Weighted Anderson clusters for the spin-½ Heisenberg chain of linked squares

Each cell n ∈ ℤ has spins aₙ, bₙ, cₙ and dₙ of length ½ (ħ = 1), and

H = Σₙ [aₙ·bₙ + aₙ·cₙ + bₙ·dₙ + cₙ·dₙ + 0.25 dₙ·aₙ₊₁].

Bound the ground-state energy per cell, e, by sharing each coupling among its copies in a finite cluster, equally and then optimally.

Gaps and percentage ranges come from the printed, rounded bounds, and the ranges are rounded outwards (lower ends down, upper ends up).

If the translates of K add up to H, then e is at least K's lowest level. All bounds are verified and rounded outwards. On the consecutive sites a₁, b₁, c₁, d₁, a₂ (written a₁…a₂), equal shares give

K = a₁·b₁ + a₁·c₁ + b₁·d₁ + c₁·d₁ + (1/4) d₁·a₂.

The sectors of K begin at −2.01074 for total spin ½ (5 multiplets), −0.974 for 3/2 (4) and 1.0625 for 5/2 (1). So e ≥ −2.0108.

On a₁…a₃, equal shares give

K = (1/2) (a₁·b₁ + a₂·b₂ + a₁·c₁ + a₂·c₂ + b₁·d₁ + b₂·d₂ + c₁·d₁ + c₂·d₂) + (1/8) (d₁·a₂ + d₂·a₃).

The sectors of K begin at −2.00782 for total spin ½ (42 multiplets), −1.525 for 3/2 (48), −0.981 for 5/2 (27), 0.017 for 7/2 (8) and 1.0625 for 9/2 (1). So e ≥ −2.0079.

The lowest multiplet has ⟨b₁·d₁⟩ = −0.499 and ⟨b₂·d₂⟩ = −0.495; ⟨c₁·d₁⟩ = −0.499 and ⟨c₂·d₂⟩ = −0.495; ⟨d₁·a₂⟩ = −0.040 and ⟨d₂·a₃⟩ = −0.090. To first order, moving part of a positive coupling to a copy with a higher mean raises the level. Optimizing and rounding gives

K = 0.02 a₁·b₁ + 0.98 a₂·b₂ + 0.02 a₁·c₁ + 0.98 a₂·c₂ + 0.34 b₁·d₁ + 0.66 b₂·d₂ + 0.34 c₁·d₁ + 0.66 c₂·d₂ + 0.16 d₁·a₂ + 0.09 d₂·a₃.

The sectors of K begin at −2.005122 for total spin ½, −1.978 for 3/2, −1.471 for 5/2, −0.678 for 7/2 and 1.0625 for 9/2. So e ≥ −2.00513. This cluster's −2.00511 in the table below uses the shares before rounding.

Matrix-product states of bond dimension χ give e ≤ −1.660 (χ = 2), −2.00473 (χ = 4) and −2.004893 (χ = 8 to 48). For 14 of the 34 clusters tried, picked by their results, the table has the lower bound with equal shares, that level's total spin, and the bound with optimized shares. A gap is the distance to −2.004893 as a fraction of |e| ≈ 2.004893.

cluster | spins | states | equal shares | total spin | gap | optimized | gap | time
a₁…a₂ | 5 | 32 | −2.0108 | ½ | 0.29% | −2.0108 | 0.29% | 0.01 s
d₁…a₃ | 6 | 64 | −2.0062 | 1 | 0.065% | −2.0062 | 0.065% | 0.01 s
a₁…c₂ | 7 | 128 | −2.0070 | ½ | 0.11% | −2.0062 | 0.065% | 0.02 s
b₁…a₃ | 8 | 256 | −2.0085 | 0 | 0.18% | −2.0062 | 0.065% | 0.02 s
a₁…a₃ | 9 | 512 | −2.0079 | ½ | 0.15% | −2.00511 | 0.011% | 0.03 s
b₁…b₃ | 9 | 512 | −2.167 | ½ | 8.1% | −2.00581 | 0.046% | 0.07 s
c₁…c₃ | 9 | 512 | −2.167 | ½ | 8.1% | −2.00581 | 0.046% | 0.06 s
d₁…d₃ | 9 | 512 | −2.0079 | ½ | 0.15% | −2.00511 | 0.011% | 0.04 s
b₁…c₃ | 10 | 1024 | −2.00532 | 1 | 0.021% | −2.00513 | 0.012% | 0.02 s
d₁…a₄ | 10 | 1024 | −2.00583 | 0 | 0.047% | −2.00505 | 0.0078% | 0.05 s
a₁…c₃ | 11 | 2048 | −2.0061 | ½ | 0.060% | −2.004991 | 0.0049% | 0.1 s
b₁…a₄ | 12 | 4096 | −2.0062 | 1 | 0.065% | −2.004952 | 0.0029% | 0.2 s
a₁…a₄ | 13 | 8192 | −2.0069 | ½ | 0.10% | −2.004942 | 0.0024% | 0.4 s
d₁…a₅ | 14 | 16384 | −2.00576 | 1 | 0.043% | −2.004925 | 0.0016% | 1 s

So −2.004925 ≤ e ≤ −2.004893. The lower bound comes from the row d₁…a₅, whose shares are listed below. On a₁…c₃ optimizing gains 0.001109. With the rest kept equal, reweighting aₙ·bₙ, aₙ·cₙ, bₙ·dₙ and cₙ·dₙ alone recovers over 99.9% of the unrounded gain; dₙ·aₙ₊₁ alone, 0.1% (separate gains need not add up).

On d₁…a₅, the rounded shares below, listed from left to right, prove e ≥ −2.004925. At the optimum, some state of the lowest level gives all copies of a term one mean. The means are uncertified.

term | copies' means at equal shares | new shares | common mean at the optimum | trial state
aₙ·bₙ | −0.50, −0.50, −0.50 | 0.16, 0.51, 0.33 | −0.499 | −0.499
aₙ·cₙ | −0.50, −0.50, −0.50 | 0.16, 0.51, 0.33 | −0.499 | −0.499
bₙ·dₙ | −0.50, −0.50, −0.50 | 0.33, 0.51, 0.16 | −0.499 | −0.499
cₙ·dₙ | −0.50, −0.50, −0.50 | 0.33, 0.51, 0.16 | −0.499 | −0.499
dₙ·aₙ₊₁ | −0.07, −0.03, −0.03, −0.07 | 0.02, 0.105, 0.105, 0.02 | −0.040 | −0.040

The classical energy is −1.0625, so fluctuations deepen it by 88.6 to 88.7%. Linear spin-wave theory gives −1.8177, above [−2.004925, −2.004893].

With coupling J on dₙ·aₙ₊₁, the cluster a₁…a₃ has these rounded best shares. The upper bounds use χ ≤ 16.

J | equal-share bound | shares of aₙ·bₙ | aₙ·cₙ | bₙ·dₙ | cₙ·dₙ | dₙ·aₙ₊₁ | e ≥ | e ≤
0.125 | −2.00188 | 0.01, 0.99 | 0.01, 0.99 | 0.33, 0.67 | 0.33, 0.67 | 0.08, 0.045 | −2.001241 | −2.001194
0.375 | −2.0183 | 0.02, 0.98 | 0.02, 0.98 | 0.36, 0.64 | 0.36, 0.64 | 0.26, 0.115 | −2.01186 | −2.01126
0.5 | −2.034 | 0.05, 0.95 | 0.05, 0.95 | 0.35, 0.65 | 0.35, 0.65 | 0.35, 0.15 | −2.0220 | −2.0204
0.75 | −2.080 | 0.05, 0.95 | 0.05, 0.95 | 0.4, 0.6 | 0.4, 0.6 | 0.55, 0.2 | −2.0522 | −2.0481